Zero-point energy of ¹³²Xe³⁵Cl⁺ from local energies

The ¹Σ⁺ state of ¹³²Xe³⁵Cl⁺, not rotating, is modelled in cm⁻¹ on the whole line by

H = −1.763 d²/dx² + V, V = 19800y² + 600y³ + 600y⁴, y = 1 − e⁻ˣ < 1.

Here x = 1.7(r − 2.316) for a bond length r in Å, and the reduced mass 27.641 u gives the kinetic coefficient K = 1.763. V was fitted to CCSD(T)/def2-TZVPP energies from 2.12 to 2.63 Å (rms error 1 cm⁻¹ about its unrounded minimum) and made to keep a single well outside that range; the rounded numbers define H.

Enclose the lowest eigenvalue E₀, and test the spectroscopic formulas for ¹³²Xe³⁵Cl⁺ against it. All claims are about this model, not about experiment.

Bounds, including any figure marked "at least", are rounded outwards (lower ones down, upper ones up). Slacks and percentages come from the printed numbers.

Expanding, V = 19800(x² − 0.9697x³ + 0.5682x⁴ + …). Perturbation theory then gives levels Y₀₀ + ωₑ(v + ½) − ωₑxₑ(v + ½)², with ωₑ = 2√(1.763·19800) = 373.670443, ωₑxₑ = 1.605763 and Dunham's constant Y₀₀ = 0.013002.

A Morse curve D(y − η)² has levels (2v + 1)√(KD)(1 − η) − K(v + ½)². With D = 19658 and η = −0.00011, V minus that curve is about −0.0002379 − 4.325y + 142y² + 600y³ + 600y⁴, which is at least −0.032 (lowest at y = 0.014). So

E₀ ≥ √(1.763·19658)·1.00011 − 1.763/4 − 0.032 ≥ 185.71.

For A = d/dx + W(y), H = K A†A + U with U = V − KW² + K(1 − y)dW/dy, so E₀ ≥ min U. A linear W repeats the Morse comparison. A term wy² in W would cancel the 600y³ at w ≈ 1.61, and keeps U bounded below for |w| < √(600/1.763) = 18.4. Take

W = −0.48486 + 105.983y + 1.604y²,
U ≈ 186.4336 − 0.002054y − 5.628y² + 0.5915y³ + 595.5y⁴.

U has minima 186.4202 at y = −0.069 and 186.4203 at y = 0.068, so E₀ ≥ 186.420. That removes 96% of the Morse bound's slack. It is still 0.027 under the best upper bound below, 186.4466629. In an uncertified grid solution the discarded K⟨A†A⟩ accounts for 1.0×10⁻⁵ cm⁻¹, and the rest is the mean of U above the bound.

From above, take φ = exp(−105.52x − 106e⁻ˣ). Integrating by parts, 212⟨yⁿ⁺¹⟩ = (0.96 − n)⟨yⁿ⟩ + n⟨yⁿ⁻¹⟩, so ⟨y⟩ = 0.004528, ⟨y²⟩ = 0.0047161267, ⟨y³⟩ = 1.9584×10⁻⁵ and ⟨y⁴⟩ = 6.6549×10⁻⁵. The kinetic energy is 1.763·105.52/2, and

E₀ ≤ ⟨H⟩ ≈ 93.015880 + 93.379309 + 0.011750 + 0.039930, at most 186.44687.

The local energy Hφ/φ ≈ 186.472 − 7.475y − 9.068y² + 600y³ + 600y⁴ has variance σ² = 0.21791. Also V ≥ 19670(y + 0.0003)² − 1, which puts E₁ above 553.8. Temple's inequality, E₀ ≥ ⟨H⟩ − σ²/(E₁ − ⟨H⟩), then lowers ⟨H⟩ by 0.21791/(553.8 − 186.44687) ≈ 0.000593, to E₀ ≥ 186.44627.

Now multiply φ by a polynomial F(y). Any positive ψ gives Barta's bound E₀ ≥ min Hψ/ψ, which is the factorization with W = −ψ′/ψ; a linear program chooses F for it. Temple's bound uses the F of lowest energy (Ritz's). Each slack is the distance below 186.4466629, relative to the anharmonic shift |E₀ − ωₑ/2| = 0.389.

degree ≤ | Barta | slack | Temple | slack | Ritz (upper) | time
0 | 123.68 | 16100% | 186.44627 | 0.10% | 186.44687 | 200 ms
2 | 185.92 | 135% | 186.44627 | 0.10% | 186.44686 | 400 ms
4 | 186.394 | 14% | 186.4466620 | 0.00023% | 186.4466631 | 500 ms
6 | 186.4448 | 0.48% | 186.4466628 | 2.6×10⁻⁵% | 186.4466629 | 700 ms
8 | 186.446624 | 0.010% | 186.4466628 | 2.6×10⁻⁵% | 186.4466629 | 2.3 s

Barta's certificate for degree ≤ 6 is F = 1 + 0.005009y + 0.00772y² − 0.5257y³ − 0.8y⁴ − 0.53y⁵ + 0.85y⁶. Its local energy dips to 186.44491 at y = −0.137, 186.44485 at y = −0.012 and 186.44486 at y = 0.102, while φ has an rms width of 0.069 in y. Sturm's theorem shows that neither F nor (H − 186.4448)(Fφ)/φ has a root with y ≤ 1.

Barta's bound passes Temple's for φ alone at degree 8. For ¹³²Xe³⁵Cl⁺ the best enclosure is 186.4466628 ≤ E₀ ≤ 186.4466629 cm⁻¹. Hence ωₑ/2 = 186.835 is too high by at least 0.38, ωₑ/2 − ωₑxₑ/4 = 186.4338 is too low by at least 0.012 and ωₑ/2 − ωₑxₑ/4 + Y₀₀ = 186.446783 is too high by at least 0.00011.

Gaps and ratios use the printed bounds unless stated. Intermediate decimals and uncertified values are each rounded from full precision. The final lower bound is the table's at degree 6, and the worked certificates are lower rungs.